Free energy of the Ising antiferromagnet in a field on the bilayer kagome lattice

The infinite bilayer kagome lattice has sites A to F in each cell (x,y). The bonds are A–B, A–C, A–C(−1,0), A–E, A–E(0,−1), B–D, B–D(−1,0), B–F, B–F(0,−1), C–D, C–E, C–E(1,−1), D–F, D–F(1,−1), E–F and their translates, where a bare letter means cell 0. Each site has a spin + or −, and δᵢⱼ is 1 for equal spins and 0 otherwise, while uᵢ is 1 for + and 0 for −. The Boltzmann weight has a factor (1/2)^δᵢⱼ for each bond and 4^uᵢ for each site. Up to a shift of the energy's zero, that is H = −ΣJσᵢσⱼ − hΣσᵢ with βJ = −0.347 and βh = 0.693. Z sums these weights on a box of N sites with free boundaries. Bound p = lim (ln Z)/N, which is −βf per site.

Bounds are rounded outwards (lower ones down, upper ones up). Gaps and percentages come from the printed numbers.

Give the states +, − independent probabilities (5/8, 3/8) on every site. By Gibbs–Bogoliubov, p is at least any state's entropy plus its mean log weight, here 0.6616 + (85/64) ln(1/2) + (5/8) ln 4, so p ≥ 0.6074.

Order the sites by y, then x, then letter, and write the weight as a product of one factor W per site, which depends on that site and on a few earlier ones, its shield. Summing over the last site turns its W into a number R(shield), and so on backwards, so each site multiplies Z by between min R and max R. Moving a positive factor from some sites in one W to their translates in another leaves p unchanged, and can make R more even. Each site is numbered 0, and its shield 1, 2, … is the first k of its list, but always includes those before the semicolon, with which it interacts.
A: C(−1,0), E(0,−1); E(1,−1), D(−1,0), F(0,−1), F(1,−1), E(−1,0), E(2,−1), F(−1,0)
B: A, D(−1,0), F(0,−1); F(1,−1), E(1,−1), F(−1,0), F(2,−1), E(−1,0), E(2,−1)
C: A, E(1,−1); B, F(1,−1), E(2,−1), F(2,−1), E(−1,0), F(−1,0), E(3,−1)
D: C, B, F(1,−1); F(2,−1), A, E(1,−1), E(2,−1), F(−1,0), E(−1,0)
E: C, A; D, B, E(−1,0), F(−1,0), E(2,−1), E(−2,0), E(1,−1)
F: E, D, B; F(−1,0), E(−1,0), F(2,−1), F(−2,0), F(1,−1), E(2,−1)

With nothing moved, only the sites that interact with site 0 matter.
A: W = (1/2)^(δ₀₁ + δ₀₂) · 4^u₀, so R(++) = 2, R(+−) = R(−+) = 2 + 1/2 = 5/2, R(−−) = 4 + 1/4 = 17/4.
B: W = (1/2)^(δ₀₁ + δ₀₂ + δ₀₃) · 4^u₀, so R(+−−) = R(−+−) = R(−−+) = 2 + 1/4 = 9/4, R(−−−) = 4 + 1/8 = 33/8, and otherwise R = 3/2.
C: W = (1/2)^(δ₀₁ + δ₀₂) · 4^u₀, so R(++) = 2, R(+−) = R(−+) = 2 + 1/2 = 5/2, R(−−) = 4 + 1/4 = 17/4.
D: W = (1/2)^(δ₀₁ + δ₀₂ + δ₀₃) · 4^u₀, so R(+−−) = R(−+−) = R(−−+) = 2 + 1/4 = 9/4, R(−−−) = 4 + 1/8 = 33/8, and otherwise R = 3/2.
E: W = (1/2)^(δ₀₁ + δ₀₂) · 4^u₀, so R(++) = 2, R(+−) = R(−+) = 2 + 1/2 = 5/2, R(−−) = 4 + 1/4 = 17/4.
F: W = (1/2)^(δ₀₁ + δ₀₂ + δ₀₃) · 4^u₀, so R(+−−) = R(−+−) = R(−−+) = 2 + 1/4 = 9/4, R(−−−) = 4 + 1/8 = 33/8, and otherwise R = 3/2.
Hence 2 × 3/2 × 2 × 3/2 × 2 × 3/2 ≤ e^(6p) ≤ 17/4 × 33/8 × 17/4 × 33/8 × 17/4 × 33/8, and 0.549 ≤ p ≤ 1.432.

At k = 2, move factors from 2,3 of B to 0,3 of D; 1,2 of E to 0,1 of C; 1 of A to 0 of C; 2 of A to 0 of E; 2 of D to 0 of B; 1 of D to 0 of C; 1 of E to 0 of C; 3 of F to 0 of B and 1 of F to 0 of E.
A: W = (1/2)^(δ₀₁ + δ₀₂) · 4^u₀ · (3/2)^(u₁ + u₂), so R(++) = 2×9/4 = 9/2, R(+−) = R(−+) = 3 + 3/4 = 15/4, R(−−) = 4 + 1/4 = 17/4.
B: W = (1/2)^(δ₀₁ + δ₀₂ + δ₀₃) · 4^u₀ · (2/3)^(u₀ + δ₂₃) · (4/7)^u₀, so R(+++) = 8/63 + 2/3 = 50/63, R(++−) = R(+−+) = 8/21 + 1/2 = 37/42, R(+−−) = 32/63 + 1/6 = 85/126, R(−++) = 16/63 + 1/3 = 37/63, R(−+−) = R(−−+) = 16/21 + 1/4 = 85/84, R(−−−) = 64/63 + 1/12 = 277/252.
C: W = (1/2)^(δ₀₁ + δ₀₂) · 4^u₀ · (5/4)^(−u₀ + δ₀₁) · (2/3)^(2u₀), so R(++) = 4/9 + 1 = 13/9, R(+−) = 8/9 + 1/2 = 25/18, R(−+) = 32/45 + 5/8 = 481/360, R(−−) = 64/45 + 5/16 = 1249/720.
D: W = (1/2)^(δ₀₁ + δ₀₂ + δ₀₃) · 4^u₀ · (3/2)^(u₁ + u₂ + δ₀₃), so R(+++) = R(++−) = 27/16 + 9/4 = 63/16, R(+−+) = R(−++) = 9/4 + 3/4 = 3, R(+−−) = R(−+−) = 3 + 9/16 = 57/16, R(−−+) = 3 + 1/4 = 13/4, R(−−−) = 4 + 3/16 = 67/16.
E: W = (1/2)^(δ₀₁ + δ₀₂) · 4^u₀ · (4/5)^(−u₁ + δ₁₂) · (2/3)^(2u₀), so R(++) = 4/9 + 1 = 13/9, R(+−) = 10/9 + 5/8 = 125/72, R(−+) = 8/9 + 1/2 = 25/18, R(−−) = 64/45 + 1/5 = 73/45.
F: W = (1/2)^(δ₀₁ + δ₀₂ + δ₀₃) · 4^u₀ · (7/4)^u₃ · (3/2)^u₁, so R(+++) = R(+−+) = R(−−+) = 21/16 + 21/8 = 63/16, R(++−) = R(−+−) = 3/2 + 3/4 = 9/4, R(+−−) = 3 + 3/8 = 27/8, R(−++) = 7/4 + 7/8 = 21/8, R(−−−) = 4 + 1/8 = 33/8.
Hence 15/4 × 37/63 × 481/360 × 3 × 25/18 × 9/4 ≤ e^(6p) ≤ 9/2 × 277/252 × 1249/720 × 67/16 × 125/72 × 33/8, and 0.552 ≤ p ≤ 0.926.

Next, arbitrary moved factors are optimized for each side separately, the lower one by a local search. The upper bound is then the Markov entropy decomposition, which replaces the entropy per site by that of a site given its shield. Gaps are relative to Δ = p − 0.5199, the gain over uniformly random states, which is 0.202 at the midpoint of the best bounds.
k | shield states | p ≥ | p ≤ | gap/Δ | time
2 | 36 | 0.659 | 0.766 | 53% | 0.2 s
3 | 48 | 0.668 | 0.752 | 42% | 0.2 s
4 | 96 | 0.696 | 0.740 | 22% | 0.2 s
5 | 192 | 0.713 | 0.728 | 7.4% | 0.2 s
6 | 384 | 0.7186 | 0.7240 | 2.7% | 0.4 s
7 | 768 | 0.7195 | 0.7233 | 1.9% | 1 s
8 | 1,536 | 0.7201 | 0.7228 | 1.3% | 4 s
9 | 3,072 | 0.7207 | 0.7223 | 0.79% | 17 s

The Bethe approximation, 0.7362, lies 6.9% of Δ above the best upper bound. At k = 6, the upper bound is 1.432 with nothing moved, 0.9056 with one-site factors, 0.7313 with pairs, 0.7241 with triples and 0.7240 with four-site factors, as with all factors.

The local distribution that attains the k = 9 upper bound has, uncertified, ⟨δᵢⱼ⟩ = 0.397 and ⟨uᵢ⟩ = 0.605, against 0.531 and 0.625 in the product state. With the weight 4^(uᵢ) changed to w^(uᵢ), the bounds on p are these.
w | product state ≥ | k = 6 ≥ | k = 6 ≤
5/3 | 0.094 | 0.2173 | 0.2232
5/2 | 0.323 | 0.4422 | 0.4479
3 | 0.431 | 0.5474 | 0.5530
4 | 0.607 | 0.7186 | 0.7240
5 | 0.749 | 0.8558 | 0.8609
6 | 0.868 | 0.9708 | 0.9757
10 | 1.217 | 1.3068 | 1.3107